The three lowest ¹D levels of Be²⁺, with the nucleus screened at κ = 0.03

Two electrons move in continuous space around a fixed nucleus of charge 4. In atomic units,
H = p₁²/2 + p₂²/2 − 4exp(−0.03r₁)/r₁ − 4exp(−0.03r₂)/r₂ + 1/r₁₂.
The ¹D sector has L = 2, even parity and symmetry in the positions of 1 and 2. Its continuum starts at E∞, the screened 1s energy of Be³⁺. Enclose its lowest levels E₁ ≤ E₂ ≤ E₃, relative to the binding energies Bₖ = E∞ − Eₖ, taking the bound on E₄ from a homotopy.

Bounds and the final ranges are rounded outwards (lower ends down, upper ends up), but Ritz values along the path to the nearest. Gaps, shortfalls and margins come from the printed numbers, unless stated otherwise.

The start. Dropping 1/r₁₂ leaves H(0), two electrons in −4exp(−0.03r)/r. Counting nodes in interval arithmetic gives −7.88067166 ≤ E∞ ≤ −7.88067165. Every other orbital lies above −1.9, and twice that exceeds E∞, so below E∞ one electron stays in 1s. Screening raises a level by between 0 and 0.12:
orbital | Coulomb | screened ≥ | Coulomb + 0.12
3d | −0.888889 | −0.773483 | −0.768889
4d | −0.500000 | −0.388946 | −0.380000
5d | −0.320000 | −0.214244 | −0.200000
6d | −0.222222 | −0.122540 | −0.102222
7d | −0.163265 | −0.070280 | −0.043265
8d | −0.125000 | −0.039182 | −0.005000
9d | −0.098765 | −0.020442 | 0.021235
10d | −0.080000 | −0.009383 | 0.040000
Adding E∞, the lowest ¹D levels of H(0) are at least −8.65416 (1s3d), −8.26962 (1s4d), −8.09492 (1s5d), −8.00322 (1s6d), −7.95096 (1s7d), −7.91986 (1s8d), −7.90112 (1s9d) and −7.89006 (1s10d).

The homotopy. H(t) = H(0) + t/r₁₂ increases with t, so a lower bound on a level holds for all later t. Each step picks a t at which level j is still under the known bound ρ on level j + 1, and bounds level j by Temple's inequality, Eⱼ ≥ ⟨H⟩ − σ²/(ρ − ⟨H⟩), for a function of 156 terms with variance σ². It starts from H(0)'s level 8, and rounds each bound down:
t | known | ⟨H(t)⟩ | σ² | new
0.275 | E₈ ≥ −7.89006 | −7.890710 | 3.775e-7 | E₇ ≥ −7.8913
0.555 | E₇ ≥ −7.8913 | −7.892455 | 1.47e-6 | E₆ ≥ −7.89373
0.85 | E₆ ≥ −7.89373 | −7.895472 | 3.21e-6 | E₅ ≥ −7.89732
1 | E₅ ≥ −7.89732 | −7.912137 | 5.99e-6 | E₄ ≥ −7.91255
So the index falls from 8 to 4, and that level's Ritz value at t = 1 is −7.91215.

The lowest Ritz values along the path, in the homotopy's space of 156 terms:
t | E₁ | E₂ | E₃ | E₄ | E₅
0 | −8.65415 | −8.26962 | −8.09491 | −8.00321 | −7.95095
0.25 | −8.54675 | −8.20960 | −8.05703 | −7.97752 | −7.93278
0.5 | −8.44646 | −8.15363 | −8.02179 | −7.95376 | −7.91613
0.75 | −8.35321 | −8.10169 | −7.98922 | −7.93195 | −7.90105
1 | −8.26696 | −8.05377 | −7.95933 | −7.91215 | −7.88763

Temple and Lehmann. Take the bound on E₄ as ρ = −7.91255. No level lies between E₃ and ρ, so (H − E₃)(H + 7.91255) ≥ 0. Any ψ with ⟨H⟩ < −7.91255 and variance σ² then gives E₃ ≥ ⟨H⟩ − σ²/(−7.91255 − ⟨H⟩). Temple's bound uses the third Rayleigh–Ritz function, and Lehmann's the function that maximizes the right-hand side, among
ψ = [w₂²P(Ω) + w₁w₂P(Ω − 2) + w₁²P(Ω − 4)] exp(−4r₁ − 0.46r₂) + [w₂²P(Ω − 2) + w₁w₂P(Ω − 3)] exp(−4r₁ − 4r₂) + (1 ↔ 2),
where wⱼ = xⱼ + iyⱼ, and each P(n) is any polynomial of degree n in r₁, r₂, r₁₂ (absent for n < 0). The table gives the Ritz upper bound, that function's variance, the two lower bounds, and the gap from Lehmann to Ritz.
Ω | terms | Ritz | σ² | Temple | Lehmann | gap/B₃ | seconds
1 | 4 | −0.085 | 21.5 | – | – | – | 0.02
2 | 12 | −7.947 | 0.00156 | −7.993 | −7.966 | 0.24 | 0.05
3 | 29 | −7.9560 | 0.00240 | −8.012 | −7.9615 | 0.070 | 0.1
4 | 59 | −7.9588 | 0.00108 | −7.983 | −7.9601 | 0.017 | 0.4
5 | 107 | −7.95928 | 1.86e-4 | −7.9633 | −7.95980 | 0.0066 | 1
6 | 177 | −7.959329 | 2.10e-5 | −7.95978 | −7.95944 | 0.0014 | 3
Up to Ω = 1 the Ritz value exceeds −7.91255, so no lower bound is given. Interval arithmetic certifies −7.95944 ≤ E₃ ≤ −7.959329, and the upper bound gives the scale B₃ ≈ 0.07866.

A certificate of 10 terms:
ψ = (1 − 0.704r₂ − 0.0019r₁₂ + 0.137r₂² + 0.000556r₂r₁₂ − 0.00754r₂³ − 0.0000178r₂r₁₂²) w₂² exp(−4r₁ − 0.46r₂) + (−2.33r₂ − 0.196r₁ + 0.786r₁₂) w₂² exp(−4r₁ − 4r₂) + (1 ↔ 2)
has ⟨H⟩ ≈ −7.93018 and σ² ≈ 5.52e-4. Subtracting 5.52e-4/0.01763 gives E₃ ≥ −7.9615, which is 0.028 B₃ short of the upper bound. Refitting without each term in turn, with unrounded coefficients, multiplies the shortfall by 1.2, 1.4, 1.0, 1.8, 1.0, 2.6, 1.0, 1.1, 1.0, 1.0.

Uncertified moments of three trial functions for E₃, where a cusp is the mean logarithmic slope of ψ at contact:
function | Ritz, Ω = 2 | Lehmann, Ω = 2 | Ritz, Ω = 6
⟨r₁⟩ = ⟨r₂⟩ | 8.015 | 8.021 | 6.205
⟨r₁₂⟩ | 15.66 | 15.67 | 12.04
⟨1/r₁₂⟩ | 0.07598 | 0.07114 | 0.1141
cusp in r₁ (Kato's value: −4) | −4.000 | −4.000 | −4.000

Level 2. The lower bound on E₃, rounded down, now serves as ρ = −7.9595, with
ψ = [w₂²P(Ω) + w₁w₂P(Ω − 2) + w₁²P(Ω − 4)] exp(−4r₁ − 0.98r₂) + [w₂²P(Ω − 2) + w₁w₂P(Ω − 3)] exp(−4r₁ − 4r₂) + (1 ↔ 2).
Ω | terms | Ritz | σ² | Temple | Lehmann | gap/B₂ | seconds
1 | 4 | −7.993 | 0.0377 | −9.2 | −8.28 | 1.7 | 0.03
2 | 12 | −8.047 | 0.00763 | −8.135 | −8.084 | 0.21 | 0.09
3 | 29 | −8.0531 | 0.00168 | −8.072 | −8.0582 | 0.029 | 0.3
4 | 59 | −8.05372 | 1.84e-4 | −8.0557 | −8.05418 | 0.0027 | 0.4
5 | 107 | −8.053765 | 1.57e-5 | −8.05394 | −8.053802 | 2.1e-4 | 1
6 | 177 | −8.0537682 | 9.82e-7 | −8.053779 | −8.0537706 | 1.4e-5 | 3
So −8.0537706 ≤ E₂ ≤ −8.0537682, and the upper bound gives the scale B₂ ≈ 0.1731.

A certificate of 9 terms:
ψ = (1 + 0.003r₁₂ − 0.067r₁r₂ + 0.067r₁r₁₂ − 0.016r₂³ + 0.0078r₁r₂² − 0.0079r₁r₁₂²) w₂² exp(−4r₁ − 0.98r₂) + (−0.37r₁ + 0.88r₁₂) w₂² exp(−4r₁ − 4r₂) + (1 ↔ 2)
has ⟨H⟩ ≈ −8.05217 and σ² ≈ 0.00101. Subtracting 0.00101/0.09267 gives E₂ ≥ −8.0631, which is 0.054 B₂ short of the upper bound. Refitted without each term in turn, the shortfall grows by factors of 16, 1.0, 1.5, 1.5, 25, 1.5, 1.5, 1.1, 1.6.

Where the slack in E₂ is. By quadrature, each range of the larger distance holds these shares of the Ritz function's probability and variance:
max(r₁, r₂) | probability at Ω = 5 | σ² at Ω = 2 | σ² at Ω = 5
below 0.1 | < 0.1% | < 0.1% | 0.3%
0.1 to 0.9 | 0.2% | 52.2% | 66.9%
0.9 to 7 | 43.7% | 40.7% | 27.4%
7 to 20 | 56.1% | 7.1% | 5.3%
above 20 | < 0.1% | < 0.1% | 0.1%

Level 1. The lower bound on E₂, rounded down, now serves as ρ = −8.054, with
ψ = [w₂²P(Ω) + w₁w₂P(Ω − 2) + w₁²P(Ω − 4)] exp(−4r₁ − 1.7r₂) + [w₂²P(Ω − 2) + w₁w₂P(Ω − 3)] exp(−4r₁ − 4r₂) + (1 ↔ 2).
Ω | terms | Ritz | σ² | Temple | Lehmann | gap/B₁ | seconds
0 | 1 | −8.01 | 0.325 | – | – | – | 0.02
1 | 4 | −8.218 | 0.0664 | −8.63 | −8.44 | 0.57 | 0.03
2 | 12 | −8.259 | 0.0217 | −8.37 | −8.279 | 0.052 | 0.1
3 | 29 | −8.2660 | 0.00425 | −8.287 | −8.2681 | 0.0054 | 0.3
4 | 59 | −8.26687 | 5.68e-4 | −8.2696 | −8.26705 | 4.7e-4 | 0.5
5 | 107 | −8.266953 | 5.57e-5 | −8.26722 | −8.266967 | 3.6e-5 | 1
6 | 177 | −8.2669593 | 4.55e-6 | −8.266981 | −8.2669604 | 2.8e-6 | 3
Up to Ω = 0 the Ritz value exceeds −8.054, so no lower bound is given. At Ω = 2, by the unrounded values, Lehmann gives up about 0.0062 in ⟨H⟩ to cut σ² from 0.0217 to 0.00513. So −8.2669604 ≤ E₁ ≤ −8.2669593, and the upper bound gives the scale B₁ ≈ 0.3863.

A certificate of 8 terms:
ψ = (r₂ − 0.28r₂² − 0.072r₁r₂ + 0.0095r₂r₁₂ + 0.071r₁r₁₂ + 0.12r₂³) w₂² exp(−4r₁ − 1.7r₂) + (0.41 + 0.33r₁₂) w₂² exp(−4r₁ − 4r₂) + (1 ↔ 2)
has ⟨H⟩ ≈ −8.26370 and σ² ≈ 0.00180. Subtracting 0.00180/0.2097 gives E₁ ≥ −8.2723, which is 0.014 B₁ short of the upper bound. Refitted without each term in turn, the shortfall grows by factors of 24, 3.4, 1.8, 1.2, 1.8, 8.8, 2.8, 1.6.

What mattered for E₁. With the space at Ω = 5 restricted in one way at a time, the unrounded bounds lie this far from the unrounded Ritz value at Ω = 6, in units of B₁:
restriction | terms | Ritz above | Lehmann below
full space | 107 | 1.6e-5 | 1.8e-5
without exp(−4r₁ − 4r₂) | 80 | 1.4e-4 | 1.9e-4
no r₁₂ in P | 48 | 4.9e-4 | 0.023
even powers of r₁₂ in P | 68 | 5.2e-5 | 0.0080
P linear in r₁₂ | 78 | 2.4e-5 | 0.0015
P quadratic in r₁₂ | 95 | 1.6e-5 | 1.2e-4
only the factor w₂² | 76 | 6.5e-5 | 0.0021

What the starting level buys:
start at t = 0 | steps in t | E₄ ≥ | margin over E₃'s upper bound, in B₃
E₄ ≥ −8.00322 | none | −8.00322 | too low
E₅ ≥ −7.95096 | 0.505 | −7.95515 | 0.053
E₆ ≥ −7.91986 | 0.42, 0.835 | −7.92761 | 0.40
E₇ ≥ −7.90112 | 0.345, 0.685, 1 | −7.9132 | 0.59
E₈ ≥ −7.89006 | 0.275, 0.555, 0.85, 1 | −7.91255 | 0.59

What follows. One unit of energy is about 27.211 eV, and the approximate values come from the lower ends. The last 2 columns show how far each lower bound falls short of the best upper one, divided by that level's scale.
k | Bₖ | ≈ Bₖ in eV | H(0) | Lehmann
1 | 0.3862876 to 0.3862888 | 10.5 | 1.0 | 2.8e-6
2 | 0.1730965 to 0.1730990 | 4.71 | 1.2 | 1.4e-5
3 | 0.078657 to 0.078769 | 2.14 | 1.7 | 0.0014
The fourth ¹D level is bound by at most 0.032.